Onsager's lower bound for Tc²⁴⁺

Tc²⁴⁺ (potassium-like technetium) has 19 electrons and a fixed nucleus, with H = Σᵢ(−½∇ᵢ² − 43/rᵢ) + W (continuum, nonrelativistic, atomic units), where W sums 1/rᵢⱼ over 171 pairs. Bound its lowest energy E by replacing W with a one-electron potential.

Bounds are rounded outwards (lower ones down, upper ones up). Gaps and percentages come from the printed numbers.

The Hartree–Fock determinant [Ar] 3d ²D gives E ≤ −3845.8. Its repulsion, 708.9, is a spherical Hartree energy of 800.5 less X = 91.6 for exchange and self-interaction. Dropping W leaves hydrogenic shells with 2, 8 and 9 electrons, so E ≥ −43²(2/2 + 8/8 + 9/18) = −4622.5.

Smear each electron into a unit cloud ∝ exp(−|x − xᵢ|²/s²). By Newton's theorem two clouds repel by at most 1/rᵢⱼ, and the 19 clouds minus any screening charge σ have positive Coulomb energy, a square that we drop. If σ is a sum of Gaussians with charges q and radii a,

W ≥ Σᵢu(rᵢ) − D,  u(r) = Σq erf(r/√(a² + s²))/r − 1/(√(2π)s),  D = ΣΣqq′/√(π(a² + a′²)).

The electrons are now independent, so E is at least the sum of the 19 lowest levels of −½∇² − 43/r + u, less D. One Gaussian, with q = 16.5, a = 0.16 and s = 0.067, makes u = 16.5 erf(r/√0.030089)/r − 1/(0.067√(2π)) and D = 16.5²/(0.16√(2π)) ≤ 678.83. Sturm counts bound the levels from below, per electron: 1s² −824.99, 2s² −150.69, 2p⁶ −145.66, 3s² −57.31, 3p⁶ −54.54, 3d −48.16, so E ≥ −3315.34 − 678.83 ≥ −3994.2.

Mean radii run from 0.035 to 0.39, so let each electron take, at each r, the allowed s that makes u largest. Each row refits the parameters (the first four rows start from the later ones), and its gap is measured from −3845.8.

Gaussians in σ | total charge | allowed widths | E ≥ | gap | gap/X | seconds
1 | 16.5 | 0.067 | −3994.2 | 148.4 | 1.62 | 0.5
3 | 18.9 | 0.061 | −3975.4 | 129.6 | 1.41 | 0.4
3 | 19.01 | 0.043, 0.12 | −3943.4 | 97.6 | 1.07 | 0.4
3 | 19 | 0.032, 0.059, 0.14 | −3935.4 | 89.6 | 0.978 | 0.4
1 | 15.7 | all | −3961.3 | 115.5 | 1.26 | 0.3
2 | 18.5 | all | −3930.2 | 84.4 | 0.921 | 0.4
3 | 18.8 | all | −3927.9 | 82.1 | 0.896 | 1

Of the first row's gap, more Gaussians alone remove 13%, free widths alone 22%, and both 45%.

With the single width 0.061, (q, a) = (1.4, 0.065), (6.6, 0.11), (10.9, 0.31) gives D ≤ 705.66 and, per electron, the lower bounds 1s² −818.35, 2s² −150.16, 2p⁶ −144.27, 3s² −54.57, 3p⁶ −51.91, 3d −46.41, so E ≥ −3269.65 − 705.66 ≥ −3975.4.

The last row's (q, a) = (1.9, 0.036), (6.8, 0.11), (10.1, 0.33) gives D ≤ 745.01 (the unrounded sum of self-energies near 40.0, 168, 123 and cross terms near 126, 65.2, 223). At a few radii, with one term for each Gaussian and the smeared electron's self-energy last, adding the terms as rounded:

r | best s | u(r) | screened charge 43 − ru
0.02 | 0.025 | 46 + 67 + 34 − 16 = 131 | 40.4
0.05 | 0.033 | 32.4 + 62.8 + 34.1 − 12.1 = 117.2 | 37.1
0.1 | 0.050 | 18.6 + 51.6 + 33.2 − 8.0 = 95.4 | 33.5
0.2 | 0.087 | 9.5 + 32.5 + 29.9 − 4.6 = 67.3 | 29.5
0.5 | 0.21 | 3.80 + 13.56 + 18.77 − 1.90 = 34.23 | 25.9
1 | 0.47 | 1.89 + 6.78 + 9.96 − 0.85 = 17.78 | 25.2

Its lowest levels, beside those of the bare nucleus:

subshell | electrons | −43²/2n² | level ≥ | running sum
1s | 2 | −925 | −800.26 | −1600.52
2s | 2 | −231 | −147.71 | −1895.94
2p | 6 | −231 | −140.75 | −2740.44
3s | 2 | −103 | −51.74 | −2843.92
3p | 6 | −103 | −49.07 | −3138.34
3d | 1 | −103 | −44.50 | −3182.84

So E ≥ −3182.84 − 745.01 ≥ −3927.9, and the gap of 82.1 is 2.1% of the upper bound's size and 12% of the repulsion. Deleting each Gaussian in turn, without refitting, costs 39, 184 and 129.

Evaluating each step in the determinant splits the gap (uncertified):

source | first row | last row
smearing | 73.4 | 37.3
square: clouds about their spherical mean | 55.0 | 43.8
square: that mean minus σ | 17.3 | 0.1
the rest: orbital relaxation, mesh and rounding | 2.7 | 0.9

The hole energy, u minus the potential of σ, stands in for exchange. Per electron:

orbital | ⟨r⟩ | s there | exchange | hole energy | ratio
1s | 0.035 | 0.028 | −14.8 | −22.3 | 1.5
2s | 0.15 | 0.068 | −5.41 | −9.55 | 1.8
2p | 0.13 | 0.061 | −5.33 | −10.7 | 2.0
3s | 0.39 | 0.16 | −2.32 | −4.33 | 1.9
3p | 0.38 | 0.16 | −2.07 | −4.53 | 2.2
3d | 0.33 | 0.14 | −2.17 | −4.71 | 2.2

Summed over the determinant's electrons, hole energies overshoot exchange by 15, 41 and 21 in shells n = 1, 2 and 3. The gap is 1.9 times the 3d orbital's binding energy, 42.9.